26 free fermions in a polyomino of 16 squares

· · · A · · · ·
· · B C D E F G
H I J K L M · ·
· N O P · · · ·

A to P are unit squares. Spinless fermions fill the lowest 26 levels λₙ of the continuum −∇² in their union, which has hard walls. Bound each level and the total energy. Which level is sin πx sin πy?

Bounds are rounded outwards (lower ones down, upper ones up). Gaps and percentages come from the printed bounds.

With area 16, the Li–Yau bound on the sum is 2π×26²/16 ≥ 265.4. Cutting the region into rectangles, and freeing each side that isn't entirely wall, lowers every level. A rectangle's levels are π² times the sum of (half-waves/length)² along x and y:

piece | size | hard on | levels/π²
A | 1×1 | left, right, top | 1 + (1/2)² = 5/4; too high: 1 + (3/2)² = 13/4
BCJKOP | 2×3 | bottom | 0 + (1/6)² = 1/36; 0 + (1/2)² = 1/4; (1/2)² + (1/6)² = 5/18; (1/2)² + (1/2)² = 1/2; 0 + (5/6)² = 25/36; (1/2)² + (5/6)² = 17/18; 1 + (1/6)² = 37/36; 1 + (1/2)² = 5/4; 0 + (7/6)² = 49/36; (1/2)² + (7/6)² = 29/18; 1 + (5/6)² = 61/36; 0 + (3/2)² = 9/4; too high: (3/2)² + (1/6)² = 41/18
DELM | 2×2 | bottom, top | 0 + (1/2)² = 1/4; (1/2)² + (1/2)² = 1/2; 0 + 1 = 1; (1/2)² + 1 = 5/4; 1 + (1/2)² = 5/4; 1 + 1 = 2; 0 + (3/2)² = 9/4; too high: (1/2)² + (3/2)² = 5/2
FG | 2×1 | right, bottom, top | (1/4)² + 1 = 17/16; (3/4)² + 1 = 25/16; too high: (5/4)² + 1 = 41/16
H | 1×1 | left, bottom, top | (1/2)² + 1 = 5/4; too high: (3/2)² + 1 = 13/4
IN | 1×2 | bottom, top | 0 + (1/2)² = 1/4; 0 + 1 = 1; 1 + (1/2)² = 5/4; 1 + 1 = 2; 0 + (3/2)² = 9/4; too high: 1 + (3/2)² = 13/4

Hard partitions raise every level:

piece | size | levels/π²
A | 1×1 | 1 + 1 = 2; too high: 1 + 2² = 5
BCDEJKLM | 4×2 | (1/4)² + (1/2)² = 5/16; (1/2)² + (1/2)² = 1/2; (3/4)² + (1/2)² = 13/16; (1/4)² + 1 = 17/16; (1/2)² + 1 = 5/4; 1 + (1/2)² = 5/4; (3/4)² + 1 = 25/16; (5/4)² + (1/2)² = 29/16; 1 + 1 = 2; (1/4)² + (3/2)² = 37/16; (1/2)² + (3/2)² = 5/2; (3/2)² + (1/2)² = 5/2; (5/4)² + 1 = 41/16; (3/4)² + (3/2)² = 45/16; 1 + (3/2)² = 13/4; (3/2)² + 1 = 13/4; too high: (7/4)² + (1/2)² = 53/16
FG, HI | 2×1 | (1/2)² + 1 = 5/4; 1 + 1 = 2; (3/2)² + 1 = 13/4; too high: (1/2)² + 2² = 17/4
NOP | 3×1 | (1/3)² + 1 = 10/9; (2/3)² + 1 = 13/9; 1 + 1 = 2; (4/3)² + 1 = 25/9; too high: (5/3)² + 1 = 34/9

Crouzeix–Raviart levels μₙ on triangles of diameter at most h give 1/λₙ ≤ 1/μₙ + (0.1893h)² (Liu). This proves λ₂₉ ≥ 30.2, which lets the Lehmann–Goerisch method turn 28 piecewise polynomial Ritz functions into lower bounds. Level by level, there are four lower bounds and two upper ones:

n | ≥ cut | ≥ enclosing 8×4 box | ≥ Liu | ≥ Lehmann | ≤ Ritz | ≤ partitioned
1 | 0.27 | 0.77 | 2.12 | 2.13382 | 2.13383 | 3.09
2 | 2.46 | 1.23 | 3.55 | 3.56341 | 3.56342 | 4.94
3 | 2.46 | 2.00 | 4.99 | 5.01747 | 5.01749 | 8.02
4 | 2.46 | 2.62 | 6.47 | 6.52286 | 6.52288 | 10.49
5 | 2.74 | 3.08 | 7.45 | 7.49480 | 7.49482 | 10.97
6 | 4.93 | 3.08 | 9.09 | 9.17161 | 9.17165 | 12.34
7 | 4.93 | 3.85 | 10.05 | 10.12791 | 10.12794 | 12.34
8 | 6.85 | 4.47 | 11.08 | 11.15556 | 11.15558 | 12.34
9 | 9.32 | 4.93 | 11.36 | 11.43130 | 11.43132 | 12.34
10 | 9.86 | 5.70 | 12.22 | 12.29193 | 12.29195 | 14.26
11 | 9.86 | 6.16 | 12.84 | 12.92854 | 12.92856 | 15.43
12 | 10.14 | 6.16 | 14.24 | 14.35674 | 14.35678 | 17.89
13 | 10.48 | 6.32 | 14.49 | 14.59155 | 14.59157 | 19.74
14 | 12.33 | 6.93 | 15.35 | 15.45526 | 15.45528 | 19.74
15 | 12.33 | 8.01 | 16.85 | 16.97059 | 16.97063 | 19.74
16 | 12.33 | 8.01 | 17.78 | 17.93476 | 17.93480 | 19.74
17 | 12.33 | 8.17 | 19.06 | 19.24251 | 19.24256 | 19.74
18 | 12.33 | 9.40 | 19.60 | 19.73920 | 19.73921 | 22.83
19 | 12.33 | 10.02 | 19.82 | 20.00871 | 20.00875 | 24.68
20 | 13.43 | 10.02 | 21.94 | 22.18719 | 22.18731 | 24.68
21 | 15.42 | 10.48 | 22.79 | 23.02235 | 23.02251 | 25.30
22 | 15.90 | 10.48 | 23.80 | 24.06426 | 24.06444 | 27.42
23 | 16.72 | 11.10 | 24.26 | 24.53607 | 24.53633 | 27.76
24 | 19.73 | 11.25 | 25.20 | 25.50234 | 25.50277 | 32.08
25 | 19.73 | 12.33 | 26.04 | 26.33367 | 26.33416 | 32.08
26 | 22.20 | 12.33 | 26.91 | 27.24025 | 27.24106 | 32.08

Below, bracketing sums the cut and partitioned columns, and the finer Liu row and the last row sum theirs. The other rows are separate runs. Rows with a polynomial degree use Lehmann–Goerisch and Ritz, on meshes that are plain or graded towards the re-entrant corners. Liu's totals are compared with the last upper bound.

method | size | total ≥ | total ≤ | gap/upper | time
bracketing | 6 and 5 pieces | 273 | 483 | 43% | –
Liu, h = 0.35 | 720 edges | 356.7 | – | 11% | 0.1 s
Liu, h = 0.088 | 12096 edges | 399.3 | – | 0.92% | 2.3 s
degree 2 | 209 functions | no bound, as Ritz value 28 is 31.28 | 419.5 | – | 20 ms
degree 3 | 505 functions | 397.0 | 404.2 | 1.8% | 50 ms
degree 3, graded | 1117 functions | 401.0 | 403.5 | 0.62% | 0.1 s
degree 5, graded | 4961 functions | 403.0246 | 403.0276 | 0.00074% | 0.5 s

The function sin πx sin πy vanishes on every grid line, so 2π² = 19.739… is an exact level. Only the enclosure of λ₁₈ contains it, so it is that level, and simple. It has 16 nodal domains, where Courant's theorem allows 18.